Two electrons in an oblate quantum dot

Two electrons in a trap with frequencies 1, 1 and 3 have the relative Hamiltonian H = p² + ¼[x² + y² + 9z²] + λ/r on ℝ³, in oscillator units, with λ = 20. E₁ ≤ E₂ ≤ … are its triplet levels that are even in z, with angular momentum 3 about that axis.

Bounds, including ρ, are rounded outwards (lower ones down, upper ones up). Gaps come from the printed numbers.

At λ = 0, the levels 3(i + ½) + (j + 1), with i even and j = 3, 5, …, begin with 5.5 at (0, 3), 7.5 at (0, 5), 9.5 at (0, 7), 11.5 at (0, 9), 11.5 at (2, 3), 13.5 at (0, 11), 13.5 at (2, 5) and 15.5 at (0, 13). The tangent 20/r ≥ 30/3.86 − 10r²/3.86³ takes 0.6955 off each squared trap frequency, leaving modes 2.8818 and 0.5518. So E₁ ≥ 11.420 from 7.7720 + 0.5 × 2.8818 + 4 × 0.5518 and E₂ ≥ 12.523 from 7.7720 + 0.5 × 2.8818 + 6 × 0.5518.

Trial functions are rᵏ Y(l, m = 3) exp(−0.425r²), with θ the angle from the z axis and |l| ≤ k ≤ D. H sends rᵏ to [l(l + 1) − k(k + 1)]rᵏ⁻² + λrᵏ⁻¹ + (1.7k + 2.55)rᵏ + (−0.4725 + 2 cos²θ)rᵏ⁺², and between l = 3, 5 and 7, cos²θ has diagonal 1/9, 41/117, 93/221 and couplings √(16/891) and √(72/1859).

Levels rise with λ, and if Eₙ₊₁ ≥ ρ, a state with mean η < ρ and variance σ² proves Eₙ ≥ η − σ²/(ρ − η). So start from E₈ ≥ 15.5, and raise λ while the Ritz value of E₇ (D = 28) stays under that.
λ | Ritz values just below η | η − σ²/(ρ − η) | from here on
6 | 11.43, 13.35, 13.49, 15.27 | 15.3729 − 0.00019/(15.5 − 15.3729) | E₇ ≥ 15.371
6 | 9.52, 11.43, 13.35, 13.49 | 15.2733 − 0.0020/(15.371 − 15.2733) | E₆ ≥ 15.252
11.5 | 9.38, 11.22, 13.07, 14.94 | 15.1634 − (8.0×10⁻⁶)/(15.252 − 15.1634) | E₅ ≥ 15.163
12 | 9.53, 11.36, 13.22 | 15.0833 − 0.00054/(15.163 − 15.0833) | E₄ ≥ 15.076
18.5 | 11.40, 13.20 | 15.01408 − 0.000127/(15.076 − 15.01408) | E₃ ≥ 15.012

At λ = 20, take ρ = 15.012. On the lowest two Ritz vectors, each negative eigenvalue μ of H − ρ against (H − ρ)² gives one of Lehmann's lower bounds ρ + 1/μ, from E₂ down. E₁'s gap is relative to its Coulomb shift 6.30.
D | functions | E₂ | E₁ | σ² for E₁ | gap | time
4 | 2 | [5.61, 21.30] | ≤ 14.161 | 8.4 | – | 5 ms
6 | 6 | [11.63, 16.23] | ≤ 12.576 | 4.1 | – | 8 ms
8 | 12 | [11.98, 14.68] | [−2.51, 12.05] | 1.9 | 231% | 10 ms
12 | 30 | [12.66, 13.74] | [11.67, 11.82] | 0.22 | 2.4% | 20 ms
16 | 56 | [13.48, 13.61] | [11.7996, 11.8036] | 0.012 | 0.063% | 40 ms
24 | 132 | [13.59792, 13.59813] | [11.8030339, 11.8030367] | 8.6×10⁻⁶ | 4.4×10⁻⁵% | 80 ms
32 | 240 | [13.59812114, 13.59812127] | [11.803036440, 11.803036442] | 2.8×10⁻⁹ | 3.2×10⁻⁸% | 0.18 s
For E₁ alone, ρ = 12.523 would have served too. E₁'s trial state has weights 0.7364, 0.1952, 0.0529, 0.0123, 0.0025, 0.0005 in l = 3, 5, 7, 9, 11, 13, and under 0.0001 in each other l.